The best order of 6 unequal ions in a linear harmonic trap

6 classical particles move on the x axis: 3 of kind A (charge q = 1, trap energy 1.5x²), 2 of kind B (charge q = 3, trap energy 1.5x²) and 1 of kind C (charge q = 4, trap energy x²). A pair at distance r adds qq′/r. Find the order in the ground state, and enclose its energy E₀.

Bounds, including the cost of other orders, are rounded outwards (lower ones down, upper ones up), and the closest rival's energy down and its slack up. Percentages come from the printed bounds.

Clusters first. Write each trap energy as kx²/2. The k total 17, so Lagrange's identity bounds the trap energy below by Σ_pairs kk′r²/34, and each pair can be minimized alone.
pair | number | energy | best r | minimum
AA | 3 | (9/34)r² + 1/r | 1.236 | 1.2135
AB | 6 | (9/34)r² + 3/r | 1.783 | 2.5241
AC | 3 | (3/17)r² + 4/r | 2.246 | 2.6712
BB | 1 | (9/34)r² + 9/r | 2.571 | 5.2503
BC | 2 | (3/17)r² + 12/r | 3.24 | 5.5562
So E₀ ≥ 43.16. The sum of a triple's three such pair energies has the minimum (certified as below) AAA 4.062 (×1), AAB 6.689 (×6), AAC 6.867 (×3), BAB 10.573 (×3), BAC 10.878 (×6), BBC 17.696 (×1). Each pair lies in 4 triples, and dividing the total by 4 gives E₀ ≥ 44.87. The 15 clusters of 4, divided by 6, give 46.72. The 6 clusters of 5, divided by 4, give 48.70.

In a fixed order each pair energy is convex in x′ − x, so it lies above its tangent at trial positions, a constant force qq′/r². The particles then decouple. With G the net force on one from the others, minimizing kx²/2 − Gx gives E ≥ E_trial − Σ (kx − G)²/(2k) for that whole order. Take BAAABC at −1.96, −0.88, −0.33, 0.2, 1.08, 2.84. For each later particle, a row gives the distance, the pair energy and the force on that particle.
B₁ | 1.08, 2.77778, 2.572 | 1.63, 1.84049, 1.129 | 2.16, 1.38889, 0.643 | 3.04, 2.96053, 0.974 | 4.8, 2.5, 0.521
A₂ | 0.55, 1.81818, 3.306 | 1.08, 0.92593, 0.857 | 1.96, 1.53061, 0.781 | 3.72, 1.07527, 0.289
A₃ | 0.53, 1.88679, 3.56 | 1.41, 2.12766, 1.509 | 3.17, 1.26183, 0.398
A₄ | 0.88, 3.40909, 3.874 | 2.64, 1.51515, 0.574
B₅ | 1.76, 6.81818, 3.874
particle | G | kx | slack
B₁ | −5.839 | −5.88 | 0.00028
A₂ | −2.661 | −2.64 | 7.4×10⁻⁵
A₃ | −1.032 | −0.99 | 0.00029
A₄ | 0.612 | 0.6 | 2.4×10⁻⁵
B₅ | 3.264 | 3.24 | 9.6×10⁻⁵
C₆ | 5.656 | 5.68 | 0.00014
The rows' pair energies sum to 11.46769 + 5.34999 + 5.27628 + 4.92424 + 6.81818, and the trap adds 16.96255. The minimum for BAAABC is therefore in [50.7980, 50.7990].

trial for BAAABC | lower | upper | gap/E₀
equal spacing 1 from −2.3, matched to the equilibrium | 4 | 58 | 106%
equilibrium rounded to 0.1 | 50.38 | 50.85 | 0.93%
equilibrium rounded to 0.01 | 50.79801 | 50.79893 | 0.0018%
equilibrium rounded to 0.001 | 50.798735 | 50.798782 | 9.3×10⁻⁵%
Measured from the final upper bound, the cluster bounds leave 15%, 12%, 8.0% and 4.1%.

The closest rival, BBAAAC, taken at −2.25, −0.9, −0.05, 0.48, 1.05, 2.51, has the unbalanced forces −0.016, 0.09, −0.075, 0.049, −0.058, −0.001, so it can't go below its energy less its slack, 51.255 − 0.004 = 51.251. Certifying all 30 orders (up to reflection) at their equilibria, in interval arithmetic, took 0.05 s. The table has the lowest 14 and the highest two.
rank | order | spacings | E, at least
1 | BAAABC | 1.08, 0.55, 0.53, 0.88, 1.76 | 50.798776
2 | BBAAAC | 1.35, 0.85, 0.53, 0.57, 1.46 | 51.254
3 | BAABAC | 1.08, 0.55, 0.79, 0.81, 1.48 | 52.15
4 | BABAAC | 1.08, 0.80, 0.79, 0.57, 1.47 | 52.27
5 | ABAABC | 0.80, 0.85, 0.54, 0.89, 1.75 | 54.29
6 | BAAACB | 1.07, 0.54, 0.53, 0.97, 1.42 | 55.32
7 | ABABAC | 0.79, 0.86, 0.81, 0.80, 1.48 | 55.82
8 | AABABC | 0.58, 0.74, 0.81, 0.90, 1.74 | 56.05
9 | ABBAAC | 0.77, 1.14, 0.78, 0.56, 1.47 | 56.21
10 | AAABBC | 0.58, 0.52, 0.75, 1.19, 1.73 | 56.68
11 | BAACAB | 1.07, 0.55, 0.87, 0.86, 1.08 | 57.40
12 | AABBAC | 0.57, 0.73, 1.11, 0.79, 1.48 | 57.84
13 | ACAABB | 0.83, 1.01, 0.54, 0.85, 1.34 | 58.23
14 | ABAACB | 0.79, 0.85, 0.54, 0.98, 1.41 | 58.96
29 | AACBBA | 0.55, 0.76, 1.22, 1.11, 0.74 | 67.66
30 | AABCBA | 0.56, 0.70, 1.19, 1.20, 0.73 | 68.18
The first equilibrium's energy is at most 50.798777. So 50.798776 ≤ E₀ ≤ 50.798777, and the ground state is BAAABC. Any inequivalent order costs at least 0.45 more, about 0.89% of E₀.